Stark shift of (Z)-acetaldoxime at 150 kV/cm

Treat (Z)-acetaldoxime (SMILES C/C=N\O), with the dihedral C–N–O–H near 180°, as a rigid rotor with principal axes a, b and c, ignoring nuclear spin and any torsion or inversion (whose tunnelling can average away a component of a real dipole). Its calculated dipole (B3LYP/def2-SVPD) is 0.77 D along the a axis and 0.29 D along the b axis. With no angular momentum about the field, a state is a function of the field's direction n = (x, y, z) in the frame (a, b, c). In GHz, with its rounded rotational constants, a coupling of 0.5034 per D·kV/cm and L = −i n×∇ on the unit sphere,

H = 18.1 L_x² + 6.27 L_y² + 4.8 L_z² − 58.1x − 21.9y.

Bound its lowest eigenvalue E, and how well 150 kV/cm orients the dipole. All claims are about this model, not about experiment.

Bounds, including derived ones and any figure marked "at least", are rounded outwards (lower ones down, upper ones up), and the field term's minimum is rounded down. Gaps and percentages come from the printed bounds.

The field term alone gives E ≥ −62.0905. To use the kinetic energy, take Barta's bound E ≥ min Hψ/ψ with ψ = exp(k·n). The linear part of this local energy is (11.07k_x − 58.1)x + (22.9k_y − 21.9)y, when k_z = 0, and the rest is −18.1(n×k)_x² − 6.27(n×k)_y² − 4.8(n×k)_z². Cancelling the linear part, with k ≈ (5.25, 0.956, 0), proves E ≥ −190, worse than before. The better choice k = (1.8, 0.5, 0) has

Hψ/ψ ≈ −38.174x − 10.45y − 1.2x² + 8.64xy − 15.552y² − 24.84z².

Add 24.84(x² + y² + z² − 1), which is zero, and complete the squares:

23.64(x + 0.1827y − 0.8074)² + 8.499(y − 0.2044)² + 0.0002z² − 40.606.

Done in exact fractions, this gives E ≥ −40.61.

From above, k = (2.2, 0.57, 0) has |⟨n⟩| = coth 2|k| − 1/(2|k|) = 0.780217, with |k| = 2.27264, and energy (0.780217/2.27264)(5.535·2.2² + 11.45·0.57² − 58.1·2.2 − 21.9·0.57). Hence E ≤ −37.69.

For a convergent ladder, keep the spherical harmonics up to J, and within the rest replace the field term by its minimum, about −62.0905. That lowers H and leaves only shell J + 1 coupled; higher shells lie above 4.8(J + 2)(J + 3) − 62.0905. At J = 0 the coupled levels solve E = −58.1²/[3(−51.02 − E)] − 21.9²/[3(−39.19 − E)], the rest of shell 1 lies at −37.72, and the bound is the least of all these.

J | lower | Ritz (upper) | gap/|E| | time
0 | −69 | 0 | 182% | 4 ms
1 | −53 | −30 | 61% | 4 ms
2 | −39.4 | −36.8 | 6.9% | 4 ms
3 | −37.86 | −37.74 | 0.32% | 6 ms
4 | −37.8093 | −37.8061 | 0.0085% | 8 ms
5 | −37.808351 | −37.808301 | 0.00013% | 8 ms
6 | −37.808340 | −37.808339 | 2.6×10⁻⁶% | 9 ms

So the exponentials miss E by 7.4% from below and 0.31% from above, and the ladder passes them at J = 2 and J = 3. Second-order perturbation theory, −(58.1²/11.07 + 21.9²/22.9)/3 = −108.6, is too low by at least 70. Harmonic libration about the field, with quanta 24.41 and 31.01, gives half their sum less 62.0905, or −34.38, too high by at least 3.4. Taken alone, the dipole along a gives [−35.611, −35.610] and the dipole along b gives [−5.9567, −5.9566]; their sum is too low by at least 3.7.

E is concave in the field, and its slope against the relative field is −√(58.1² + 21.9²)⟨cos⟩, for the angle between dipole and field. At 148.5 and 151.5 kV/cm it is at least −37.32656 and −38.29082, against at most −37.80833 midway. So (−37.32656 + 37.80833)/0.01 ≤ √(58.1² + 21.9²)⟨cos⟩ ≤ (−37.80833 + 38.29082)/0.01, and for (Z)-acetaldoxime ⟨cos⟩ lies in [0.7759, 0.7771]. The last Ritz state has ⟨n⟩ = (0.755, 0.199, 0), uncertified, for a dipole along (0.936, 0.353, 0). The next eigenvalue of this H, 11.07 above E without a field, lies in [−3.768763, −3.768744] by the last row's matrices, which is 34.0395 to 34.0396 above it.

Gaps and ratios use the printed bounds unless stated. Intermediate decimals and uncertified values are each rounded from full precision. The comparisons with E use the table's best bounds, which are tighter than the worked exponentials'.